Lower bounds from smaller clusters, for a biexciton with hole masses 10 and 1 and electron masses 5 and 1 in a plane

Four point charges move in a continuous plane, with H = Σ pᵢ²/2mᵢ + Σᵢ<ⱼ qᵢqⱼ/rᵢⱼ and ħ = 1. Particles 1 to 4 have charges +1, −1, +1, −1 and masses 10, 5, 1, 1. E is the bottom of the spectrum, at zero total momentum. Labels such as 12 name groups of particles. Bound E by splitting H.

Bounds are rounded outwards (lower ones down, upper ones up). Gaps, and percentages of them, come from the printed numbers.

If H is split into pieces, E is at least the sum of their ground energies. An attraction −g/r with kinetic energy νk²/2, where the momentum k is conjugate to the separation, has the ground energy −2g²/ν. An isolated pair has ν = 1/mᵢ + 1/mⱼ:
attracting pairs | g | ν | energy alone
12 | 1 | 0.3 | −20/3
14 | 1 | 1.1 | −20/11
23 | 1 | 1.2 | −5/3
34 | 1 | 2 | −1

Drop the repulsions (13, 24) and divide each particle's kinetic energy equally among its attractions. Rounded down, the pairs get ν₁₂ = 0.15; ν₁₄ = 0.55; ν₂₃ = 0.6; ν₃₄ = 1, so E ≥ −2[1/0.15 + 1/0.55 + 1/0.6 + 1/1] ≥ −22.304. Better, particle 1 gives all to 12; 2 gives all to 12; 3 gives 0.67 to 23 and 0.33 to 34; 4 gives 0.67 to 14 and 0.33 to 34. Then ν₁₂ = 0.3; ν₁₄ = ν₂₃ = 0.67; ν₃₄ = 0.66, and E ≥ −2[1/0.3 + 2 × 1/0.67 + 1/0.66] ≥ −15.668.

At zero total momentum p₁ can be eliminated, and any combination Σcₙpₙ with cⱼ − cᵢ = 1 (and c₁ = 0) is conjugate to the separation of i and j. A semidefinite program picks
k₁₂ = p₂ + 0.466p₃ + 0.291p₄, ν₁₂ = 0.294
k₁₄ = 0.039p₂ + 0.223p₃ + p₄, ν₁₄ = 0.808
k₂₃ = −0.067p₂ + 0.933p₃ + 0.174p₄, ν₂₃ = 0.831
k₃₄ = −0.015p₂ − 0.515p₃ + 0.485p₄, ν₃₄ = 1.023
To three decimals, Σνk² is 0.299p₂² + 1.099p₃² + 1.099p₄² + 0.2p₂·p₃ + 0.2p₂·p₄ + 0.199p₃·p₄, and twice the kinetic energy is 0.3p₂² + 1.1p₃² + 1.1p₄² + 0.2p₂·p₃ + 0.2p₂·p₄ + 0.2p₃·p₄. Unrounded, the latter minus the former is positive semidefinite. So E ≥ −2[1/0.294 + 1/0.808 + 1/0.831 + 1/1.023] ≥ −13.640.

A triple can also keep part of a repulsion. Each takes a positive part of the kinetic form, which fixes its three ν (rounded here, with their shares of the isolated values; the rest of each is spent in triples that lack that pair). Its energy is at least inf (hφ)/φ for its Hamiltonian h and any φ > 0 (Barta). Here log φ is a polynomial of 255 terms in compactified distances, and Bernstein expansions verify the infimum. With optimized shares:
124: potential −0.49/r₁₂ − 0.93/r₁₄ + 0.92/r₂₄, with ν₁₂ = 0.1465 (49%), ν₁₄ = 0.5402 (49%), ν₂₄ = 0.4133 (34%). Its pair 12 alone would have −3.278, and the triple is above −3.3391.
123: potential −0.51/r₁₂ − 0.92/r₂₃ + 0.92/r₁₃, with ν₁₂ = 0.1534 (51%), ν₂₃ = 0.5504 (46%), ν₁₃ = 0.3190 (29%). Its pair 12 alone would have −3.391, and the triple is above −3.4431.
234: potential −0.08/r₂₃ − 0.53/r₃₄ + 0.08/r₂₄, with ν₂₃ = 0.3213 (27%), ν₃₄ = 0.9943 (50%), ν₂₄ = 0.1977 (16%). Its pair 34 alone would have −0.5650, and the triple is above −0.5792.
134: potential −0.07/r₁₄ − 0.47/r₃₄ + 0.08/r₁₃, with ν₁₄ = 0.2514 (23%), ν₃₄ = 0.8829 (44%), ν₁₃ = 0.1921 (17%). Its pair 34 alone would have −0.5004, and the triple is above −0.5090.
So E ≥ −3.3391 − 3.4431 − 0.5792 − 0.5090 ≥ −7.871.

From above, 200 correlated Gaussians give E ≤ −7.666, in ball arithmetic. Relative to that energy:
pieces | E ≥ | gap | seconds
pairs, equal shares | −22.304 | 191% | –
pairs, tuned shares | −15.668 | 104% | –
pairs, mixed momenta | −13.640 | 78% | 0.05
triples | −7.871 | 2.7% | 180
Thus −7.871 ≤ E ≤ −7.666, from the row for triples. Triples close 97% of the gap that pairs leave.

The rest is uncertified. The triples' own trial energies add up to −7.785, so up to about 42% of their gap comes from bounding them, and the rest from the splitting. With the repulsions dropped, the best triples would give about −13.3. In the Gaussian state the repulsion is 0.158 (13) and 0.158 (24), or 5.3% of the pairs' gap of 5.974. Each triple's mean in that state exceeds its bound. The last column is the loss, relative to |E|, of the best splitting without that triple and its copies.
triple | mean | excess, over all copies | loss without it
124 | −3.2429 | 0.0962 | 17%
123 | −3.3665 | 0.0766 | 17%
234 | −0.5616 | 0.0176 | under 0.5%
134 | −0.4959 | 0.0131 | under 0.5%

The relaxations' optimal ⟨1/r⟩, beside the Gaussian state's:
pairs | coupling | pairs' optimum | triples' optimum | Gaussians
12 | −1 | 13.6 | 13 | 13.3
13 | +1 | dropped | 1.1 | 0.158
14 | −1 | 4.95 | 1.5 | 0.162
23 | −1 | 4.81 | 1.4 | 0.161
24 | +1 | dropped | 1.1 | 0.158
34 | −1 | 3.91 | 2.1 | 2.00